Boundary terms in a cluster bound for the Kondo lattice model on the trellis lattice at n = 1

Spin-½ electrons move on an infinite two-dimensional lattice with sites A and B in each cell. Each site i also has a localized spin ½, labelled i′. Each cell's bonds, with the far end's cell offset in brackets, are of three types:
  α (legs): A–A(1,0), B–B(1,0), with t = 1
  β (rungs): A–B, with t = 1
  γ (between ladders): B–A(0,1), B–A(1,1), with t = 0.25
Each site has five bonds.

  H = −Σ_bonds t T_ij + Σ_sites J_K S_i·S_i′,

with T_ij = Σ_σ (c†_iσ c_jσ + h.c.), n_i = n_i↑ + n_i↓ and S_i the spin at i. Here J_K = −2. There is n = 1 electron per site, and e is the ground-state energy per site.

Take the cluster A00 B00 B10 A11, with sites numbered 1 to 4 in that order. Sites are named by position, so B10 is site B of cell (1,0). Which equalities between the means of equivalent operators raise its lower bound on e most, starting from equal weights?

Bounds are rounded outwards (lower ones down, upper ones up). Gaps and percentages come from the printed numbers.

Averaging a ground state over the lattice's symmetries keeps its energy and gives equivalent terms equal means. All sites are equivalent. So if a cluster operator h has the same total coefficient, for each type of term, as one cell of H − μ Σ n_i, then 2e − 2μ = ⟨h⟩, which is at least the lowest level λ of h over all sectors of particle number and Sᶻ. Each bound has its own best μ, and a cluster's means refer to a mixture of the lowest states of h with the right density. The cluster has the bonds α 23, β 12, γ 24 34. Equal weights give
  h = −2 T_23 − T_12 − 0.25(T_24 + T_34) − (S_1·S_1′ + S_2·S_2′ + S_3·S_3′ + S_4·S_4′) − μ[0.5(n_1 + n_2 + n_3 + n_4)],
and e ≥ −2.5659 at μ ≈ 0.00. The largest sector has 346 states. Some of the means that should agree are (uncertified)
  S_1·S_1′ 0.186, S_2·S_2′ 0.055, S_3·S_3′ 0.082, S_4·S_4′ 0.219;
  T_24 0.170, T_34 0.632;
  n_1 1.050, n_2 0.994, n_3 0.955, n_4 1.002.

Upper bounds come from trial states. Uncorrelated sites, filled at random so as to minimize just the on-site terms, have energy −0.5. A Fermi sea among frozen local spins (hardly any net spin) gives e ≤ −1.5869. Separate strips holding 3/5 of the bonds, in matrix-product states of bond dimension 120, give e ≤ −1.5913. A gap is the distance from a lower bound to −1.5913, relative to the energy −0.5 + 1.5913 = 1.0913 gained over the uncorrelated sites.

If operators F and G are equivalent in the lattice, a multiple of F − G may be added to h, and the best one forces ⟨F⟩ = ⟨G⟩. We write d_i = n_i↑ n_i↓, X_ij = Σ_σ (c†_iσ c_jσ + h.c.) n_i,−σ and S_ij = ½ c†_i σ c_j + h.c. (σ being the Pauli matrices). For the five types of operator whose means disagree most, among simple ones on up to three orbitals, imposing just the most violated relation gives
  n_2 T_34 − n_3 T_24, with mean 0.664: e ≥ −2.5478;
  S_2′·S_4′ − S_3′·S_4′, with mean 0.576: e ≥ −2.5577;
  n_4 S_2′·S_4′ − n_4 S_3′·S_4′, with mean 0.575: e ≥ −2.5578;
  n_3 S_2′·S_4′ − n_2 S_3′·S_4′, with mean 0.563: e ≥ −2.5576;
  S_2′·S_4 − S_3′·S_4, with mean 0.485: e ≥ −2.5567.
Each step below makes such trials and keeps the best, reoptimizing all coefficients. An arrow is a translation, and ~ another symmetry.
step | F | G | their sites | ⟨F⟩, ⟨G⟩ before | both after | lower bound | its rise as a share of the starting gap
1 | n_2 T_34 | n_3 T_24 | B00 B10 A11 ~ B10 B00 A11 | 0.555, −0.109 | 0.149 | −2.5478 | 1.9%
2 | S_2′·S_4 | S_3′·S_4 | B00 A11 ~ B10 A11 | 0.184, −0.261 | −0.041 | −2.5464 | 0.1%
3 | n_4 d_2 | n_3 d_4 | A11 B00 ~ B10 A11 | 0.236, 0.015 | 0.199 | −2.5032 | 4.4%
4 | S_1·S_1′ | S_2·S_2′ | A00 ~ B00 | 0.198, 0.054 | 0.076 | −2.4481 | 5.7%
5 | S_1′·S_2 | S_1·S_2′ | A00 B00 ~ A00 B00 | −0.002, −0.171 | −0.043 | −2.4435 | 0.5%
6 | S_4·S_4′ | S_1·S_1′ | A11 → A00 | 0.181, 0.075 | 0.088 | −2.4093 | 3.5%
7 | X_12 | X_21 | A00 B00 ~ B00 A00 | 0.596, 0.428 | 0.434 | −2.4034 | 0.6%
8 | n_1 | n_3 | A00 ~ B10 | 1.036, 0.957 | 0.956 | −2.4023 | 0.1%
9 | n_4 | n_3 | A11 ~ B10 | 1.117, 0.956 | 1.011 | −2.4007 | 0.2%
10 | S_2′·S_34 | S_3′·S_24 | B00 B10 A11 ~ B10 B00 A11 | 0.059, −0.012 | −0.008 | −2.3995 | 0.1%
11 | X_13 | X_31 | A00 B10 ~ B10 A00 | 0.218, 0.083 | 0.057 | −2.3984 | 0.1%
12 | n_2 S_1′·S_2′ | n_1 S_1′·S_2′ | B00 A00 ~ A00 B00 | −0.350, −0.395 | −0.334 | −2.3982 | 0.02%

At step 4 the largest mismatch, 0.208 between S_1′·S_2 and S_1·S_2′, would have gained 0.0053, against 0.0551 for the one kept. Steps 1, 2, 3, 5, 7, 10, 11 and 12 bring in operators that h did not contain. Rounded to three decimals, the final certificate, at μ = 0.135, adds to h
  0.124(n_2 T_34 − n_3 T_24) + 0.017(S_2′·S_4 − S_3′·S_4) + 0.002(n_4 d_2 − n_3 d_4) + 1.961(S_1·S_1′ − S_2·S_2′) + 0.117(S_1′·S_2 − S_1·S_2′) + (S_4·S_4′ − S_1·S_1′) + 0.076(X_12 − X_21) + 0.101(n_1 − n_3) + 0.052(n_4 − n_3) + 0.076(S_2′·S_34 − S_3′·S_24) + 0.036(X_13 − X_31) + 0.015(n_2 S_1′·S_2′ − n_1 S_1′·S_2′).
With 0, 1, 2, … electrons the lowest levels are about 0.00, −2.91, −5.062, −5.066, −5.067, −5.066, −5.044, −3.23, −0.54. The proved minimum gives e ≥ [−5.0667 + 0.135 × 2]/2 ≥ −2.3984. A separate certificate, not shown, has less rounded coefficients, and its own minimum over all particle numbers gives −2.3982.

Optimizing the weights of H's terms imposes 7 relations and gives −2.3967. Whole families (on any orbitals, primed or not), with P_ij = c†_i↑ c†_i↓ c_j↓ c_j↑ + h.c., Y_ij = Σ_σ (c†_iσ c_jσ + h.c.)(n_i,−σ − n_j,−σ)² and R_kij = c†_k↑ c†_k↓ (c_i↓ c_j↑ + c_j↓ c_i↑) + h.c., add to that:
family | more relations | lower bound | share of that gap closed
+ n_k S_i·S_j | 23 | −2.3948 | 0.2%
+ S_i·S_j | 8 | −2.3948 | 0.2%
+ d_k S_i·S_j | 23 | −2.3953 | 0.2%
+ the families on up to two orbitals together | 27 | −2.3933 | 0.4%
+ the families on up to three orbitals together | 84 | −2.3886 | 1.0%
The single families' largest mismatches at the optimized weights are n_1 S_1′·S_2 −0.011 against n_2 S_1·S_2′ −0.073; S_1′·S_2 −0.005 against S_1·S_2′ −0.072; d_1 S_1′·S_2 0.001 against d_2 S_1·S_2′ −0.012.
The families S_k·S_ij, X_ij, n_i d_j, d_i, d_k T_ij, P_ij, n_k T_ij, n_i n_j, Y_ij, d_i d_j and R_kij, with 30 relations in all, gain next to nothing alone and have no row. The last row took 9 s from a warm start, and the twelve chosen relations reach 95% of its gain over their starting point.

The gap 0.7973 of the best bound splits among the terms of H by the difference of their uncertified means:
term | coefficient per site | mean in the bound | in the best trial state | part of the gap
S_i·S_i′ | −2 | 0.0892 | 0.1232 | −0.0680
T_ij on α bonds | −1 | 1.6907 | 1.0039 | 0.6868
T_ij on β bonds | −0.5 | 0.8696 | 0.6821 | 0.0938
T_ij on γ bonds | −0.25 | 0.3389 | 0.0000 | 0.0847

Result: −2.3886 ≤ e ≤ −1.5913, a gap of 73%. The lower bound comes from adding the families on up to three orbitals together, by a separate certificate that is not shown.